Bottom of the lowest band, from local energies, in a hexagonal lattice with plane group p6

A particle in the infinite continuum has H = −∇² + V, where

V = C₁ + 0.5 C₂
C₁ = cos x + cos y + cos(x − y)
C₂ = cos(3x − y) + cos(2x − 3y) + cos(x + 2y)

The coordinates are the phases bᵢ·r of the cell's reciprocal basis, so ∇² = ∂x² + ∂x∂y + ∂y², with energies in units of ħ²b₁²/2m. Reciprocal vectors G = (h, j) have integer entries, and |G|² = h² + hj + j². Bound the least energy E₀, which is measured from V's mean.

Bounds are rounded outwards (lower ones down, upper ones up). Percentages come from the printed numbers.

Term by term V ≥ −(1×3 + 0.5×3) = −4.5, and subdividing the cell proves V ≥ v = −2.26. To improve on E₀ ≥ −2.26, write H = (∇ + ∇S)†·(∇ + ∇S) + ε, with S real and periodic. Here ε = V + ∇²S − |∇S|² is the local energy of exp(−S). The first term is nonnegative and annihilates exp(−S), so min ε ≤ E₀ ≤ max ε (Barta).

Build S from C₁ and C₂. Each symmetrized wave C below has −∇²C = tC, so its coefficient in ∇Cᵢ·∇Cⱼ is that in CᵢCⱼ times (tᵢ + tⱼ − t)/2.

wave | t | size at most
C₁ | 1 | 3
C₂ | 7 | 3
C₃ = cos(2x − y) + cos(x − 2y) + cos(x + y) | 3 | 3
C₄ = cos 2x + cos 2y + cos(2x − 2y) | 4 | 3
C₅ = cos(3x − 2y) + cos(2x + y) + cos(x − 3y) | 7 | 3
C₆ = cos 3x + cos 3y + cos(3x − 3y) | 9 | 3
C₇ = cos(4x − 2y) + cos(2x − 4y) + cos(2x + 2y) | 12 | 3
C₈ = cos(4x − y) + cos(3x − 4y) + cos(x + 3y) | 13 | 3
C₉ = cos(5x − 4y) + cos(4x + y) + cos(x − 5y) | 21 | 3
C₁₀ = cos(6x − 2y) + cos(4x − 6y) + cos(2x + 4y) | 28 | 3

C₁² = 3/2 + C₁ + C₃ + (1/2) C₄, so |∇C₁|² = 3/2 + (1/2) C₁ − (1/2) C₃ − (1/2) C₄
C₁C₂ = (1/2) C₃ + (1/2) C₄ + (1/2) C₅ + (1/2) C₆ + (1/2) C₇ + (1/2) C₈, so ∇C₁·∇C₂ = (5/4) C₃ + C₄ + (1/4) C₅ − (1/4) C₆ − C₇ − (5/4) C₈
C₂² = 3/2 + C₂ + C₉ + (1/2) C₁₀, so |∇C₂|² = 21/2 + (7/2) C₂ − (7/2) C₉ − (7/2) C₁₀

For S = s₁C₁ + s₂C₂, ε has mean −1.5 s₁² − 10.5 s₂², and its terms include C₁ times 1 − s₁ − 0.5 s₁² and C₂ times 0.5 − 7 s₂ − 3.5 s₂².

The coefficients 1 and 1/14 would make ∇²S cancel V. Tuned for a term-by-term estimate, S = 0.47 C₁ + 0.069 C₂ gives
ε = −0.3813405 + 0.41955 C₁ + 0.0003365 C₂ + 0.029375 C₃ + 0.04559 C₄ − 0.016215 C₅ + 0.016215 C₆ + 0.06486 C₇ + 0.081075 C₈ + 0.0166635 C₉ + 0.0166635 C₁₀.
The waves add up to at most 2.1197 in size, so E₀ ≥ −2.502, which is no better than v.

Tuned for the true minimum, S = 0.54 C₁ + 0.054 C₂ gives
ε = −0.468018 + 0.3142 C₁ + 0.111794 C₂ + 0.0729 C₃ + 0.08748 C₄ − 0.01458 C₅ + 0.01458 C₆ + 0.05832 C₇ + 0.0729 C₈ + 0.010206 C₉ + 0.010206 C₁₀.
At (π, π/2), ε ≈ −0.866, and subdivision proves −0.907 ≤ ε ≤ 1.75 everywhere.

Since min ε is concave in S, it can be maximized numerically, and then proved by subdivision. The listed waves join S in order of their terms' sizes in the last ε above. The shortfall is measured from the upper end of −0.72766 ≤ E₀ ≤ −0.72765, which Ritz's method and a Schur complement give in 453 fully symmetric functions (the ground state is positive, so it has that symmetry).

waves in S | rounded coefficients of C₁, C₂ | E₀ ≥ | relative shortfall | time
C₁ and C₂ | 0.54, 0.053 | −0.906 | 25% | 27 ms
+ C₃, C₄ | 0.61, 0.056 | −0.836 | 15% | 30 ms
+ C₅, C₇, C₈ | 0.64, 0.060 | −0.774 | 6.4% | 69 ms
+ C₆, C₉, C₁₀ | 0.65, 0.066 | −0.752 | 3.3% | 0.1 s
+ 10 more from the previous row's ε | 0.66, 0.066 | −0.7310 | 0.46% | 0.7 s

The dual of the first row minimizes the energy over densities subject only to the uncertainty relation ⟨−∇²⟩ ≥ (1/4) ⟨C₁⟩²/⟨3/2 + (1/2) C₁ − (1/2) C₃ − (1/2) C₄⟩ and those for other mixtures of C₁ and C₂. These means are uncertified:

mean of | relaxed density | ground state
C₁ | −1.0 | −0.9
C₂ | −0.46 | −0.26
−∇² | 0.37 | 0.35

Second-order perturbation theory gives −1²×(3/2)/1 − 0.5²×(3/2)/7 ≈ −1.554, which is provably too low, by about 114% of |E₀|.